Bottom of the lowest band, from local energies, in a square lattice with plane group p4gm

A particle in the infinite continuum has H = −∇² + V, where

V = 2 C₁ + 1.5 C₂ − 1.5 C₃
C₁ = cos x cos y
C₂ = cos 2x + cos 2y
C₃ = sin 2x sin y − sin x sin 2y

Lengths are in units of a/2π and energies of (2πħ/a)²/2m, for a square of side a. Reciprocal vectors G = (h, j) have integer entries, and |G|² = h² + j². Bound the least energy E₀, which is measured from V's mean.

Bounds are rounded outwards (lower ones down, upper ones up). Percentages come from the printed numbers.

Term by term V ≥ −(2×1 + 1.5×2 + 1.5×2) = −8, and subdividing the cell proves V ≥ v = −4.38. To improve on E₀ ≥ −4.38, write H = (∇ + ∇S)†·(∇ + ∇S) + ε, with S real and periodic. Here ε = V + ∇²S − |∇S|² is the local energy of exp(−S). The first term is nonnegative and annihilates exp(−S), so min ε ≤ E₀ ≤ max ε (Barta).

Build S from C₁, C₂ and C₃. Each symmetrized wave C below has −∇²C = tC, so its coefficient in ∇Cᵢ·∇Cⱼ is that in CᵢCⱼ times (tᵢ + tⱼ − t)/2.

wave | t | size at most
C₁ | 2 | 1
C₂ | 4 | 2
C₃ | 5 | 2
C₄ = cos 2x cos 2y | 8 | 1
C₅ = cos 3x cos y + cos x cos 3y | 10 | 2
C₆ = sin 3x sin 2y − sin 2x sin 3y | 13 | 2
C₇ = cos 4x + cos 4y | 16 | 2
C₈ = sin 4x sin y − sin x sin 4y | 17 | 2
C₉ = cos 3x cos 3y | 18 | 1
C₁₀ = cos 4x cos 2y + cos 2x cos 4y | 20 | 2

C₁² = 1/4 + (1/4) C₂ + (1/4) C₄, so |∇C₁|² = 1/2 − (1/2) C₄
C₁C₂ = C₁ + (1/2) C₅, so ∇C₁·∇C₂ = 2 C₁ − C₅
C₁C₃ = −(1/4) C₃ + (1/4) C₆, so ∇C₁·∇C₃ = −(1/4) C₃ − (3/4) C₆
C₂² = 1 + 2 C₄ + (1/2) C₇, so |∇C₂|² = 4 − 2 C₇
C₂C₃ = −(1/2) C₃ − (1/2) C₆ + (1/2) C₈, so ∇C₂·∇C₃ = −C₃ + C₆ − 2 C₈
C₃² = 1/2 − (1/2) C₁ − (1/4) C₂ + (1/2) C₅ − (1/4) C₇ − (1/2) C₉ + (1/4) C₁₀, so |∇C₃|² = 5/2 − 2 C₁ − (3/4) C₂ + (3/4) C₇ + 2 C₉ − (5/4) C₁₀

For S = s₁C₁ + s₂C₂ + s₃C₃, ε has mean −0.5 s₁² − 4 s₂² − 2.5 s₃², and its terms include C₁ times 2 − 2 s₁ − 4 s₁s₂ + 2 s₃², C₂ times 1.5 − 4 s₂ + 0.75 s₃² and C₃ times −1.5 − 5 s₃ + 0.5 s₁s₃ + 2 s₂s₃.

The coefficients 1, 0.375 and −0.3 would make ∇²S cancel V. Tuned for a term-by-term estimate, S = 0.44 C₁ + 0.33 C₂ − 0.31 C₃ gives
ε = −0.77265 + 0.7314 C₁ + 0.252075 C₂ − 0.2228 C₃ + 0.0968 C₄ + 0.2904 C₅ + 0.145725 C₇ − 0.4092 C₈ − 0.1922 C₉ + 0.120125 C₁₀.
The waves add up to at most 3.902 in size, so E₀ ≥ −4.68, which is no better than v.

Tuned for the true minimum, S = 0.42 C₁ + 0.27 C₂ − 0.27 C₃ gives
ε = −0.56205 + 0.8522 C₁ + 0.474675 C₂ − 0.3525 C₃ + 0.0882 C₄ + 0.2268 C₅ − 0.0243 C₆ + 0.091125 C₇ − 0.2916 C₈ − 0.1458 C₉ + 0.091125 C₁₀.
At (π/2, π/2), ε ≈ −1.42, and subdivision proves −1.47 ≤ ε ≤ 2.1 everywhere.

Since min ε is concave in S, it can be maximized numerically, and then proved by subdivision. The listed waves join S in order of their terms' sizes in the last ε above. The shortfall is measured from the upper end of −1.00117 ≤ E₀ ≤ −1.00116, which Ritz's method and a Schur complement give in 489 fully symmetric functions (the ground state is positive, so it has that symmetry).

waves in S | rounded coefficients of C₁, C₂, C₃ | E₀ ≥ | relative shortfall | time
C₁, C₂ and C₃ | 0.42, 0.27, −0.26 | −1.45 | 45% | 32 ms
+ C₅, C₈ | 0.56, 0.30, −0.30 | −1.22 | 22% | 75 ms
+ C₇, C₉, C₁₀ | 0.51, 0.33, −0.32 | −1.12 | 12% | 81 ms
+ C₄, C₆ | 0.53, 0.34, −0.32 | −1.12 | 12% (no gain) | 92 ms
+ 10 more from the previous row's ε | 0.57, 0.35, −0.34 | −1.028 | 2.7% | 0.4 s
+ 20 more from the previous row's ε | 0.59, 0.36, −0.34 | −1.0032 | 0.20% | 2.1 s

Second-order perturbation theory gives −2²×(1/4)/2 − 1.5²×1/4 − 1.5²×(1/2)/5 ≈ −1.288, which is provably too low, by about 29% of |E₀|.

Scale V by λ, and compare the first row's bound and relative shortfall with those of the Schur complement on the 4 functions of least t, which lowers λV among the rest to a floor proved afresh for each λ. Barta's bounds use the unrounded coefficients.

λ | E₀ at most | floor of λV | rounded coefficients in S | Barta | Schur
0.25 | −0.073830 | −1.1 | 0.18, 0.089, −0.080 | −0.1265 (71%) | −0.073918 (0.12%)
1 | −1.00116 | −4.38 | 0.42, 0.27, −0.26 | −1.45 (45%) | −1.060 (5.9%)
4 | −9.42 | −17.6 | 0.85, 0.61, −0.61 | −10.33 (9.7%) | −14.04 (49%)
16 | −53.2 | −70.1 | 1.7, 1.3, −1.3 | −54.3 (2.1%) | −78.3 (47%)

Barta's bound is the higher only at λ = 4 and 16.